Pairing of 20 active electrons in levels of a periodic 6×6 tight-binding lattice: quasi-spin bounds

Above four frozen levels, the model keeps four levels at ε = 0, 1, 2, 3 (in model units), with room for 10, 4, 4, 4 time-reversed pairs. Of the 20 electrons, one in level 1 and one in level 3 stay unpaired (seniority 2), and their fixed energy 2 is left out. With p_j pairs in level j, and S₊ = Σ S_j₊ creating a pair in any state,
H = 2 p₂ + 4 p₃ + 6 p₄ − G S₊S₋, G = 0.08.
Bound the lowest energy E in this sector.

Bounds are rounded outwards (lower ones down, upper ones up), and the terms that go into them to the safe side. Gaps come from the printed numbers, unless stated otherwise.

Blocking leaves Ω = 9, 4, 3, 4 places for 9 pairs. The levels are quasi-spins 9/2, 2, 3/2, 2, with S_j₊S_j₋ = p_j(Ω_j − p_j + 1). The Fermi sea p = (9, 0, 0, 0) gives E ≤ 0 − 0.08·(9·1) = −0.72. The total quasi-spin is ≤ 10, so its Casimir gives S₊S₋ ≤ 9·12 = 108 and E ≥ 0 − 0.08·108 = −8.64. The state φ that attains 108 fills each level to 9/20, and has energy (9/20)·44 − 8.64 ≤ 11.160.

Schur complement. The state φ draws 9 of 20 places without replacement, so its energy variance is (9·11/19)·[208/20 − (44/20)²] ≤ 28.9706. Orthogonal to φ the quasi-spin is ≤ 9, so S₊S₋ ≤ 8·11 and H ≥ 0 − 0.08·88 = −7.04. The lower root of (11.16 − E)(−7.04 − E) = 28.9706 gives E ≥ −8.513.

Pair vibrations (RPA). Close the lowest level, with nine pairs and energy 0. Let b = S_j₋/√Ω_j above and S_j₊/√Ω_j below. Then b†b is at most the number of excitations and [b, b†] ≤ 1, so Bogoliubov's sum of squares for true bosons, if stable, still bounds H from below. Give the bosons the coupling 0.069, and bound the other 0.011 of G by the Casimir. The modes solve
9/z + 4/(2 − z) + 3/(4 − z) + 4/(6 − z) = 1/0.069.
At z = 1.0925 the left side is at most 8.23799 + 4.40772 + 1.03182 + 0.81508 < 1/0.069, so this chemical potential is stable, and the root below that is ≤ 1.0925. Its shift from the closed level gives the zero-point energy, so E ≥ 0 − (1.0925 − 0) − 0.011·108 ≥ −2.281.

Two-level pieces. Write H as a sum of three pieces, each with one step of the spectrum and a share of G, so that E is at least the sum of their minima. With q pairs above level k, a piece is tridiagonal in q, for two quasi-spins that Perron–Frobenius makes maximal.
k | piece | quasi-spins | q | lowest ≥
1 | 2 q − 0.0672 S₊S₋ | 9/2, 11/2 | 0 to 9 | −1.2961
2 | 2 q − 0.012 S₊S₋ | 13/2, 7/2 | 0 to 7 | −0.5641
3 | 2 q − 0.0008 S₊S₋ | 8, 2 | 0 to 4 | −0.0577
Piece 2 has diagonal (−0.54, 1.34, 3.268, 5.244, 7.268, 9.34, 11.46, 13.628) and off-diagonal −0.012·(√315, 24, √735, √768, √675, √480, √231). Shifted by 0.5641, its pivots are 0.0241, 0.0219, 0.0520, 3.77, 7.80, 9.89, 12.0, 14 > 0.
Piece 3 has diagonal (−0.0576, 1.9392, 3.9392, 5.9424, 7.9488) and off-diagonal −0.0008·(√288, √432, √420, √264). Shifted by 0.0577, its pivots are 0.000100, 0.154, 4.00, 6.00, 8.0 > 0.
Summing all three, E ≥ −1.918.

Cauchy–Schwarz. With weights w = 0.588, 0.274, 0.076, 0.062 of sum 1, S₊S₋ ≤ Σ S_j₊S_j₋/w_j, so H ≥ Σ f_j(p_j) with convex f_j:
f₁ = −(0.08/0.588) p(10 − p), increments −1.224, −0.952, −0.680, −0.408, …, 0.952
f₂ = 2 p − (0.08/0.274) p(5 − p), increments 0.832, 1.416, 2.000, 2.584
f₃ = 4 p − (0.08/0.076) p(4 − p), increments 0.842, 2.947, 5.053
f₄ = 6 p − (0.08/0.062) p(5 − p), increments 0.839, 3.419, 6.000, 8.581
The 9 smallest increments end at 0.832 (next: 0.839) and give p = (8, 1, 0, 0), so E ≥ −2.1769 + 0.8321 + 0 + 0 ≥ −1.345.

The projected BCS state (S₁₊ + 0.1 S₂₊ + 0.043 S₃₊ + 0.027 S₄₊)⁹|blocked⟩/9! has a squared norm of about 1.47, the t⁹ coefficient of (1 + t)⁹ (1 + 0.01 t)⁴ (1 + 0.001849 t)³ (1 + 0.000729 t)⁴. It has ⟨p⟩ ≈ 8.65, 0.284, 0.0405, 0.0214 and, from unrounded values, Σ 2ε_j⟨p_j⟩ ≤ 0.85758 and ⟨S₊S₋⟩ ≥ 24.76094, so E ≤ 0.85758 − 0.08·24.76094 ≤ −1.1232. Barta's least and greatest local energies Hψ/ψ for a converged ψ > 0 (96 components, 20 ms) give −1.1481 ≤ E ≤ −1.1480, with ⟨p⟩ ≈ 8.62, 0.311, 0.0444, 0.0235. That upper bound is a gain of 0.428 on the sea, of which this projected state misses 5.8%.

The column G = 0.08 gives the gap from each lower bound above to −1.1480, as a share of that gain. The other two use their own gains, and retuned, unrounded bounds.
method | G = 0.02 | G = 0.08 | G = 0.32 | time
Casimir | 13989% | 1750% | 96% | <1 ms
Schur | 21057% | 1721% | 68% | <1 ms
bosons | 2.1% | 265% | 56% | 60 ms
two-level pieces | 75% | 180% | 8.5% | 50 ms
Cauchy–Schwarz | 0.16% | 46% | 43% | 50 ms